Bounds on the magnetization curve of the spin-1 Heisenberg antiferromagnet on a six-coordinated trigonal net, J = (1/3, 1/4, 1)

Spins 1 sit on an infinite six-coordinated trigonal net. Its 3D cell has three sites (A1 to A3), and A2(0,0,−1) is A2 shifted by (0,0,−1) cells. Each cell's nine bonds form three symmetry classes:
class 1, J₁ = 1/3: A1–A2(0,0,−1), A1–A3(0,0,1), A2–A3 (making chains)
class 2, J₂ = 1/4: A1–A2, A1–A3, A2–A3(0,0,1) (making chains)
class 3, J₃ = 1: A1–A2(0,−1,0), A1–A3(−1,−1,0), A2–A3(−1,0,1) (making chains)
H = Σ J Sᵢ·Sⱼ − h Σ Sᶻᵢ counts each bond once, with ħ = 1. Bound the ground-state energy per site e at every h ≥ 0, and the field h* at which all spins become polarized.

Decimal bounds and ranges are rounded outwards (lower ends down, upper ends up), the cone's coefficient of sin²θ up and its highest h down. Gaps and the trial energy's size come from the rounded bounds.

Let c₁, c₂, c₃ be the mean of ⟨S·S⟩ over each class, and m that of ⟨Sᶻ⟩. Then e = (1/3)c₁ + (1/4)c₂ + c₃ − hm. A piece with total spin T has Tᶻ ≤ T, so any rising line under its levels, plotted against T, is an operator inequality in Tᶻ. Averaged over the piece's symmetry copies, it holds for these means in any state. S₁, S₂, … are a piece's spins as listed, and a sum of spins shares its letter with its quantum number.

The bond A1–A2(0,0,−1) has levels −2, −1, 1 at T = 0, 1, 2, so c₁ ≥ max[−2, 2m − 2, 4m − 3].
The bond A1–A2 likewise gives c₂ ≥ max[−2, 2m − 2, 4m − 3].
The bond A1–A2(0,−1,0) likewise gives c₃ ≥ max[−2, 2m − 2, 4m − 3].
(a) On the triangle {A1, A2, A3}, T = S₁+S₂+S₃ gives S₁·S₂ + S₁·S₃ + S₂·S₃ = (1/2)T(T+1) − 3. Its lowest level for each T is −3, −2, 0, 3 at T = 0, 1, 2, 3, and Tᶻ averages to 3m. So
  c₁ + 2c₂ ≥ max[−3, 3m − 3, 6m − 4, 9m − 6].
(b) On the two-arm star {A1, A2(0,−1,0), A3(−1,−1,0)}, K = S₂+S₃ and T = S₁+K give S₁·K = (1/2)T(T+1) − (1/2)K(K+1) − 1. Its lowest level for each T is −2, −3, −1, 2 at T = 0, 1, 2, 3, and Tᶻ averages to 3m. So
  2c₃ ≥ max[−3, 6m − 5, 9m − 7].
(c) On the four-arm star {A1, A2(0,−1,0), A2(0,0,−1), A3(0,0,1), A3(−1,−1,0)}, K = S₂+S₃+S₄+S₅ and T = S₁+K give S₁·K = (1/2)T(T+1) − (1/2)K(K+1) − 1. Its lowest level for each T is −2, −3, −4, −5, −1, 4 at T = 0, 1, 2, 3, 4, 5, and Tᶻ averages to 5m. So
  2c₁ + 2c₃ ≥ max[−5, 20m − 17, 25m − 21].
(d) On the 5-site piece {A1, A2(0,−1,0), A3(−1,−1,0), A2, A3(0,0,1)}, K = S₄+S₅, L = S₂+S₃+K and T = S₁+L give 2S₁·L + S₄·S₅ = T(T+1) − L(L+1) + (1/2)K(K+1) − 4. Its lowest level for each T is −6, −8, −9, −9, −1, 9 at T = 0, 1, 2, 3, 4, 5, and Tᶻ averages to 5m. So
  2c₁ + 3c₂ + 4c₃ ≥ max[−9, 40m − 33, 50m − 41].

Minimizing e under these, with c₁ ≤ 1, c₂ ≤ 1, c₃ ≤ 1 and |m| ≤ 1, gives a broken line:
h | optimal c₁, c₂, c₃ | optimal m | e ≥
0 to 1 | −1, −1/3, −3/2 | 1/4 | −23/12 − (1/4)h
1 to 47/24 | −53/46, −10/23, −31/23 | 15/46 | −127/69 − (15/46)h
47/24 to 7/3 | −7/6, −5/12, −4/3 | 1/3 | −263/144 − (1/3)h
7/3 to 19/6 | −5/4, −1/4, −5/4 | 3/8 | −83/48 − (3/8)h
19/6 to 67/12 | −1, 0, −1 | 1/2 | −4/3 − (1/2)h
67/12 to 143/24 | −1/3, 1/6, −1/3 | 2/3 | −29/72 − (2/3)h
above 143/24 | 1, 1, 1 | 1 | 19/12 − h
As e is concave in h, and its slope is at least −1, only the corners need proof, each by a positive combination of the inequalities. For example:
  h = 0: e = (1/2)c₃ + (1/6)(c₁ + c₃) + (1/12)(2c₁ + 3c₂ + 4c₃) ≥ −3/4 − 5/12 − 3/4 = −23/12
  h = 7/3: e = (19/24)(c₃ − 2m) + (1/8)(c₁ + 2c₂ − 6m) + (5/24)(c₁ + c₃) ≥ −19/12 − 1/2 − 25/48 = −125/48
  h = 143/24: e = (5/24)(c₁ − 4m) + (c₃ − 4m) + (1/8)(c₁ + 2c₂ − 9m) ≥ −5/8 − 3 − 3/4 = −35/8

Trial states give upper bounds. In the cone state the spins have azimuth 0° at A1, 275° at A2, 85° at A3, advancing by 120°, 120° and 105° per cell along the axes, and one polar angle θ. So e ≤ −1.2127 sin²θ + (19/12) cos²θ − h cos θ, which is least at cos θ ≈ 0.1788 h, up to 1.
State 1 has all spins up: c₁ = 1, c₂ = 1, c₃ = 1 and m = 1, so e ≤ 19/12 − h.

The pieces are added one at a time below. Gaps are relative to 1.212, the size of the trial energy at h = 0. The last column is what the inequalities allow once e is at most the trial energy, before that is rounded.
h | e ≥ from bonds | with (a) | with (b) | with (c) | with (d) | e ≤ | gap | m over its saturated value
0 | −3.167 | −2.792 | −2.292 | −2.084 | −1.917 | −1.212 (cone) | 58% | ≤ 0.53
1 | −3.167 | −2.792 | −2.344 | −2.240 | −2.167 | −1.302 (cone) | 71% | ≤ 0.62
2 | −3.167 | −2.792 | −2.594 | −2.494 | −2.494 | −1.570 (cone) | 76% | ≤ 0.71
3 | −3.167 | −2.862 | −2.862 | −2.855 | −2.855 | −2.017 (cone) | 69% | 0.03 to 0.80
4 | −3.584 | −3.334 | −3.334 | −3.334 | −3.334 | −2.643 (cone) | 57% | 0.18 to 0.89
5 | −4.084 | −3.834 | −3.834 | −3.834 | −3.834 | −3.448 (cone) | 32% | 0.32 to 0.97

Above h = 143/24 the lower bound equals the polarized state's energy, so h* ≤ 143/24. The cone is lower than that state up to h = 5.592. So 5.592 ≤ h* ≤ 5.959.